Certifying the spin gap of a C₁₁H₇ radical with two squares and one pentagon in the Pariser–Parr–Pople model

The molecule is C₁₁H₇, with the SMILES [CH2]C1=C2C(=C3C=CC=C32)C1=C. Its 11 carbons, numbered in that order, have one π orbital each, and the 13 bonds are 1–2–…–9, 10–11, 2–10, 3–9, 4–10 and 5–9. The Hamiltonian is H = −t Σ hᵢⱼ + U Σ nᵢ↑nᵢ↓ + Σ Vᵢⱼ(nᵢ − 1)(nⱼ − 1), where hᵢⱼ = Σσ (c†ᵢσ cⱼσ + h.c.) hops along a bond. Here t = 2.4 eV and U = 8 eV. The geometry is idealized as flat, with bonds of 1.4 Å, regular rings and radial bonds from the rings. The last sum has each pair of atoms once. At r Å apart, Vᵢⱼ is the screened form U/(2√(1 + 0.6117r²)) rounded to 0.01 eV, which at the shortest distances gives 2.70 eV at 1.40 Å, 2.17 eV at 1.98 Å and 1.97 eV at 2.265 Å.

For 11 π electrons in this finite lattice model, E(S) is the lowest energy with total spin S. Which spin lies lowest, and by how much?

Bounds are rounded outwards (lower ones down, upper ones up). Gaps and percentages come from the rounded numbers.

The Hückel levels are −6.383, −4.452, −2.400 (twice), −1.483, 0, 0.917, 2.052, 3.883, 3.983 and 6.283 eV, so 11 free electrons leave an open shell, with one in the orbital at 0 eV. That level is spanned by |1⟩ − |3⟩ − |4⟩ + |5⟩ − |7⟩ + |9⟩ + |11⟩. The odd ring on atoms 5, 6, 7, 8 and 9 puts the graph outside Lieb's theorem. The table has the first four of the six possible spins.

S | multiplets | free electrons | E(S) ≤ (Lanczos vector)
1/2 | 104,544 | −34.24 | −21.766
3/2 | 81,675 | −31.84 | −20.232
5/2 | 24,200 | −27.38 | −17.581
7/2 | 2,904 | −21.10 | −13.498

The trial states suggest Δ = E(3/2) − E(1/2) ≈ 1.534 eV, but a positive lower bound on Δ needs a lower bound on E(3/2) above −21.766 eV. We minimize ⟨H⟩ over moments for which ⟨A†B⟩ is a positive semidefinite matrix, and verify the dual solution in interval arithmetic. The sector enters as ⟨A†Z⟩ = 0 for Z = Σnᵢ − 11 and the total Sᶻ − S and S⁺, which annihilate a multiplet's top state. Moments are averaged over the symmetry (1↔11, 2↔10, 3↔4, 5↔9, 6↔8). Rung 0 draws A and B from 1, cᵢσ, nᵢ, nᵢ↑nᵢ↓, cᵢ↑cᵢ↓ and the spins Sᵢ, and each later rung adds a family, all together with adjoints, spin-rotated images and i ↔ j.

rung | added | moments | seconds | E(1/2) ≥ | E(3/2) ≥ | Δ ≥ | Δ ≤
0 | – | 393 and 393 | 0.5 | −34.091 | −31.761 | −9.995 | 13.859
1 | nᵢ↓cᵢ↑ on the 11 atoms | 563 and 563 | 0.6 | −24.750 | −23.142 | −1.376 | 4.518
2 | c†ᵢσ cⱼσ′ and cᵢσ cⱼσ′ on the 13 bonds | 1763 and 1763 | 14 | −24.001 | −22.308 | −0.542 | 3.769
3 | Sᶻᵢcⱼ↑ + S⁻ᵢcⱼ↓ on the 13 bonds | 2469 and 2469 | 23 | −23.058 | −21.538 | 0.228 | 2.826
4 | nᵢcⱼ↑ on the 13 bonds | 3664 and 3664 | 66 | −22.802 | −21.266 | 0.500 | 2.570

Rung 3 is the first to prove Δ > 0, and the last bracket is 135% as wide as the expected gap. For the other spins, rung 1 without the condition on S⁺ gives E(S) ≥ −20.186 eV for all S ≥ 5/2. So the ground state is a doublet, and these bounds put every other spin at least 0.500 eV higher. The differences of each rung's two lower bounds, 1.608, 1.693, 1.520 and 1.536 eV from rung 1 on, are only estimates. At rung 2, a rotation-invariant mixture with only ⟨S²⟩ ≥ 15/4 has 755 moments and gives E(3/2) ≥ −24.173 eV, a loss of 1.865 eV. Keeping Sᶻ = 3/2 but dropping the condition on S⁺ gives −22.314 eV, a loss of 0.006 eV.

Some uncertified moments at rung 4, beside the symmetry-averaged trial states', are:

moment | S = 1/2, optimum | S = 1/2, trial | S = 3/2, optimum | S = 3/2, trial
⟨Sᶻ₁⟩ | 0.087 | 0.079 | 0.272 | 0.261
⟨Sᶻ₂⟩ | −0.009 | −0.025 | 0.033 | −0.013
⟨Sᶻ₃⟩ | 0.062 | 0.062 | 0.165 | 0.179
⟨Sᶻ₅⟩ | 0.067 | 0.124 | 0.103 | 0.109
⟨Sᶻ₆⟩ | 0.009 | −0.063 | 0.144 | 0.219
⟨Sᶻ₇⟩ | 0.068 | 0.148 | 0.067 | −0.010
⟨h₁₂⟩ | 1.393 | 1.493 | 1.064 | 1.174
⟨h₂₃⟩ | 0.851 | 0.764 | 0.927 | 0.993
⟨h₂,₁₀⟩ | 0.676 | 0.600 | 0.799 | 0.671
⟨h₃₄⟩ | 0.832 | 0.992 | 0.598 | 0.465
⟨h₃₉⟩ | 0.928 | 0.859 | 0.918 | 0.950
⟨h₅₆⟩ | 1.130 | 1.186 | 0.938 | 0.706
⟨h₅₉⟩ | 0.707 | 0.650 | 0.845 | 0.976
⟨h₆₇⟩ | 1.151 | 1.127 | 1.135 | 1.198
electrons per orbital at −2.400 | 1.873 | 1.866 | 1.775 | 1.816
electrons per orbital at −1.483 | 1.737 | 1.808 | 1.225 | 1.117
electrons per orbital at 0.000 | 0.942 | 1.005 | 0.971 | 0.990
electrons per orbital at 0.917 | 0.351 | 0.225 | 0.833 | 0.952
electrons per orbital at 2.052 | 0.142 | 0.146 | 0.306 | 0.199

For the plain Hubbard model on the same graph, in units of t, the first rungs give these lower bounds on Δ.

model | E(1/2) ≤ | E(3/2) ≤ | difference | rung 1 | rung 2 | rung 3
Hubbard, U = 1t | −11.737 | −10.923 | 0.814 | 0.590 | 0.595 | 0.692
Hubbard, U = 2t | −9.617 | −8.951 | 0.666 | 0.046 | 0.072 | 0.348
Hubbard, U = 4t | −6.605 | −6.164 | 0.441 | −0.698 | −0.639 | −0.100